Two-electron density-matrix bounds for thionyl fluoride (SOF₂), (4e, 4o)

The model geometry is Cs, with these bond lengths in Å: each S–F 1.62; S–O 1.44. Angles: F1–S–F2 93°, F1–S–O 107°. H is the Coulomb Hamiltonian of 4 electrons in the 4 natural orbitals of a ¹A′ CASSCF/cc-pVDZ solution, with 19 inner orbitals (13 a′, 6 a″) kept full. This finite model is defined by its integrals in double precision, and its lower bounds say nothing about the continuum.

Orbitals (Cs labels; main atomic weights):
1 (a′): σ(S–F); F 2p 67%, S 3p 23%
2 (a″): σ(S–F); F 2p 78%, S 3p 13%
3 (a′): σ*(S–F); S 3p 39%, F 2p 24%, non-valence 14%
4 (a″): mixed; S 3p 45%, F 2p 16%, non-valence 28%

The determinant Φ with occupations |2200⟩ lies at −671.1931 hartree. E is H's lowest singlet eigenvalue, in millihartree (mEh) from there, and −E will be called the correlation energy. How closely does each positivity condition bound E, and what does it forbid?

Energy bounds are rounded outwards (lower ones down, upper ones up). The gaps and percentages that follow come from the printed numbers, and are rounded up where marked ≤ and down where marked ≥.

⟨H⟩ is linear in the one- and two-electron density matrices (the moments), so its minimum under conditions that every state obeys is a lower bound, here certified in interval arithmetic. The minimizing moments are called the optimum. With annihilators a, occupations n = a†a and their total N, ⟨B†B⟩ ≥ 0 for any linear combination B of monomials aa (D), a†a† (Q) or a†a (G). For aaa (T1) or a†aa (T2), the three-electron terms cancel in ⟨B†B + BB†⟩ ≥ 0. The moments are spin-invariant, and obey the sum rules ⟨X(N − 4)⟩ = ⟨XS_z⟩ = 0 for X = 1 or a†a. So the 4 electrons form 3 singlet and 3 triplet pairs, as do the 4 holes. The 50 distinct moments fill blocks of these sizes.
operators | A′ | A″
D, Q, spin 0 | 6 | 4
D, Q, spin 1 | 2 | 4
G, spin 0 | 8 | 8
G, spin 1 | 8 | 8
T1, spin 1/2 | 10 | 10
T1, spin 3/2 | 2 | 2
T2, spin 1/2 | 32 | 32
T2, spin 3/2 | 12 | 12

H couples Φ by V = 206 mEh to a function with occupations |1111⟩ that lies Δ = 2332 above it, so those two alone reach about Δ/2 − √(V² + Δ²/4) = −18. Full CI (12 ¹A′ functions) gives a state Ψ with the leading weights |2200⟩ 0.974, |1111⟩ 0.012, |0220⟩ 0.0047, |2020⟩ 0.0045, |2002⟩ 0.0029, |0202⟩ 0.0017 and occupations 1.974, 1.972, 0.031, 0.022. Ψ proves E ≤ −49.3186 and is numerically exact, so a lower bound's gap to that is its own slack. Among cheaper upper bounds, CISD (9 functions) gives −48.68 and CISDT (11 functions) gives −48.72.

In the ladder, Pauli caps each spin orbital at one electron. An eigenvalue is the least value of a condition's mean square over B with coefficients of norm 1, and the last column has those below −10⁻⁵ of the next two conditions, at each optimum.
conditions | E ≥ | gap | gap over −E | seconds | eigenvalues
D | −1120 | 1070.6814 | 2171% | 0.01 | Q −1.0, G −2.0
D+Pauli | −1120 | 1070.6814 | 2171% | 0.01 | Q −1.0, G −2.0
DQ | −66.91 | 17.5914 | 36% | 0.01 | G −0.093, T1 −0.039
DG | −49.547 | 0.2284 | 0.46% | 0.02 | Q −0.013, T1 −0.0089
DQG | −49.4623 | 0.1437 | 0.29% | 0.03 | T1 −0.00029, T2 −0.00047
DQG+T1 | −49.3256 | 0.0070 | 0.014% | 0.03 | T2 −0.00003
DQG+T2 | −49.3187 | 0.0001 | ≤ 0.00021% | 0.07 | –
DQG+T1+T2 | −49.3187 | 0.0001 | ≤ 0.00021% | 0.06 | –

The D+Pauli optimum violates Q, for example on orbitals 1, 2 [σ(S–F)]. Take B₁ = a†₂↑a†₂↓ and B₂ = a†₁↑a†₁↓.
rounded mean of | Ψ | D+Pauli
B₁†B₁ = (1−n₂↑)(1−n₂↓) = 1 − n₂↑ − n₂↓ + n₂↑n₂↓ | 0.008 | 0.465
B₂†B₂ = (1−n₁↑)(1−n₁↓) = 1 − n₁↑ − n₁↓ + n₁↑n₁↓ | 0.007 | 0.442
B₁†B₂ = a₂↓a₂↑a†₁↑a†₁↓ = a†₁↑a†₁↓a₂↓a₂↑ | 0.007 | −1.353
In the last column the cross term's size exceeds the Cauchy–Schwarz limit √(0.465×0.442) = 0.453. For B = B₁ + B₂, ⟨B†B⟩ = 0.465 + 0.442 − 2×1.353 = −1.799, against 0.029 in Ψ. In all, Q closes 98% of the D+Pauli gap. Imposing this 2×2 block alone gives E ≥ −685, or 41% of the gain from Q. All of Q on these 2 orbitals gives E ≥ −258, or 82% of that gain.

The DQ optimum violates G, for example on orbitals 3 [σ*(S–F)] and 4 [mixed]. Take B₁ = a†₃↑a₄↓ and B₂ = a†₄↑a₃↓.
rounded mean of | Ψ | DQ
B₁†B₁ = (1−n₃↑)n₄↓ = n₄↓ − n₃↑n₄↓ | 0.005 | −0.003
B₂†B₂ = n₃↓(1−n₄↑) = n₃↓ − n₃↓n₄↑ | 0.009 | −0.003
B₁†B₂ = a†₄↓a₃↑a†₄↑a₃↓ = −a†₄↑a†₄↓a₃↓a₃↑ | −0.006 | −0.011
The last column's −0.003 for B₁ is already impossible, and the cross term makes it worse. For B = B₁ + B₂, ⟨B†B⟩ = −0.003 − 0.003 − 2×0.011 = −0.028, against 0.002 in Ψ. In all, G closes 99.2% of the DQ gap. Imposing this 2×2 block alone gives E ≥ −60.07, or 39% of the gain from G. All of G on these 2 orbitals gives E ≥ −58.57, or 48% of that gain.

The DG optimum violates Q, for example on orbitals 1 [σ(S–F)] and 3 [σ*(S–F)]. Take B₁ = a†₃↑a†₃↓ and B₂ = a†₁↑a†₁↓.
rounded mean of | Ψ | DG
B₁†B₁ = (1−n₃↑)(1−n₃↓) = 1 − n₃↑ − n₃↓ + n₃↑n₃↓ | 0.978 | 0.979
B₂†B₂ = (1−n₁↑)(1−n₁↓) = 1 − n₁↑ − n₁↓ + n₁↑n₁↓ | 0.007 | 0.001
B₁†B₂ = a₃↓a₃↑a†₁↑a†₁↓ = a†₁↑a†₁↓a₃↓a₃↑ | −0.069 | −0.077
In the last column the cross term's size exceeds the Cauchy–Schwarz limit √(0.979×0.001) = 0.031. For B = B₁ + 9B₂, ⟨B†B⟩ = 0.979 + 81×0.001 − 18×0.077 = −0.326, against 0.303 in Ψ. In all, Q closes 37% of the DG gap. Imposing this 2×2 block alone gives E ≥ −49.5174, or 35% of the gain from Q. All of Q on these 2 orbitals gives E ≥ −49.5151, or 38% of that gain.

The DQG optimum violates T1, for example on orbitals 1, 2 [σ(S–F)], 3 [σ*(S–F)] and 4 [mixed]. Take B₁ = a₂↑a₁↓a₁↑, B₂ = a₃↓a₃↑a₂↑ and B₃ = a₄↓a₄↑a₂↑ (braces are anticommutators).
rounded mean of | Ψ | DQG
{B₁†, B₁} = n₁↑n₁↓n₂↑ + (1−n₁↑)(1−n₁↓)(1−n₂↑) = 1 − n₁↑ − n₁↓ − n₂↑ + n₁↑n₁↓ + n₁↑n₂↑ + n₁↓n₂↑ | 0.97374 | 0.97367
{B₂†, B₂} = n₂↑n₃↑n₃↓ + (1−n₂↑)(1−n₃↑)(1−n₃↓) | 0.00760 | 0.00898
{B₃†, B₃} = n₂↑n₄↑n₄↓ + (1−n₂↑)(1−n₄↑)(1−n₄↓) | 0.00623 | 0.00612
{B₁†, B₂} = [n₂↑ + (1−n₂↑)]a†₁↑a†₁↓a₃↓a₃↑ = a†₁↑a†₁↓a₃↓a₃↑ | −0.06864 | −0.07469
{B₁†, B₃} = [n₂↑ + (1−n₂↑)]a†₁↑a†₁↓a₄↓a₄↑ = a†₁↑a†₁↓a₄↓a₄↑ | −0.04160 | −0.04183
{B₂†, B₃} = [n₂↑ + (1−n₂↑)]a†₃↑a†₃↓a₄↓a₄↑ = a†₃↑a†₃↓a₄↓a₄↑ | 0.00644 | 0.00716
For B = B₁ + 20B₂ − 17B₃, the last column gives ⟨B†B + BB†⟩ = 0.97367 + 400×0.00898 + 289×0.00612 − 40×0.07469 + 34×0.04183 − 680×0.00716 = −0.09983, against 0.10381 in Ψ. In all, T1 closes 95% of the DQG gap. Imposing this 3×3 block alone gives E ≥ −49.4075, or 40% of the gain from T1.

T2 closes 99.9% of the DQG gap. Its eigenvalue −0.00047 at that optimum belongs to B = 0.39 n₄↑a₃↑ − 0.38 a†₂↑a₄↑a₁↑ − 0.37 a†₂↓a₄↑a₁↓ + 0.36 a†₃↓a₄↓a₄↑ + 0.24 n₄↓a₃↑ + …

T2 closes 99% of the DQG+T1 gap. Its eigenvalue −0.00003 at that optimum belongs to B = 0.44 n₄↑a₂↑ + 0.42 n₄↓a₂↑ − 0.29 a†₁↓a₂↓a₁↑ + 0.26 n₃↓a₂↑ + 0.25 n₁↑a₂↑ + …

The optima's moments, here and above, are uncertified. In this selection, n with no arrow counts both spins, and S is an orbital's spin.
rounded mean of | Ψ | DQG+T1+T2 | DQG+T1 | DQG | DQ
n₁ | 1.974 | 1.974 | 1.974 | 1.974 | 1.970
n₂ | 1.972 | 1.972 | 1.972 | 1.973 | 1.970
n₃ | 0.031 | 0.031 | 0.031 | 0.031 | 0.030
n₄ | 0.022 | 0.022 | 0.022 | 0.022 | 0.030
a†₃↑a†₃↓a₁↓a₁↑ | −0.069 | −0.069 | −0.069 | −0.075 | −0.086
a†₃↑a†₃↓a₂↓a₂↑ | −0.067 | −0.067 | −0.067 | −0.066 | −0.065
a†₄↑a†₄↓a₂↓a₂↑ | −0.054 | −0.054 | −0.054 | −0.060 | −0.086
S₁·S₂ | −0.009 | −0.009 | −0.009 | −0.008 | −0.005

So −49.3187 ≤ E ≤ −49.3186. CISD provably holds at least 48.68/49.4623 ≥ 98.4% of the correlation energy by DQG, and 48.68/49.3187 ≥ 98.7% by DQG+T1+T2.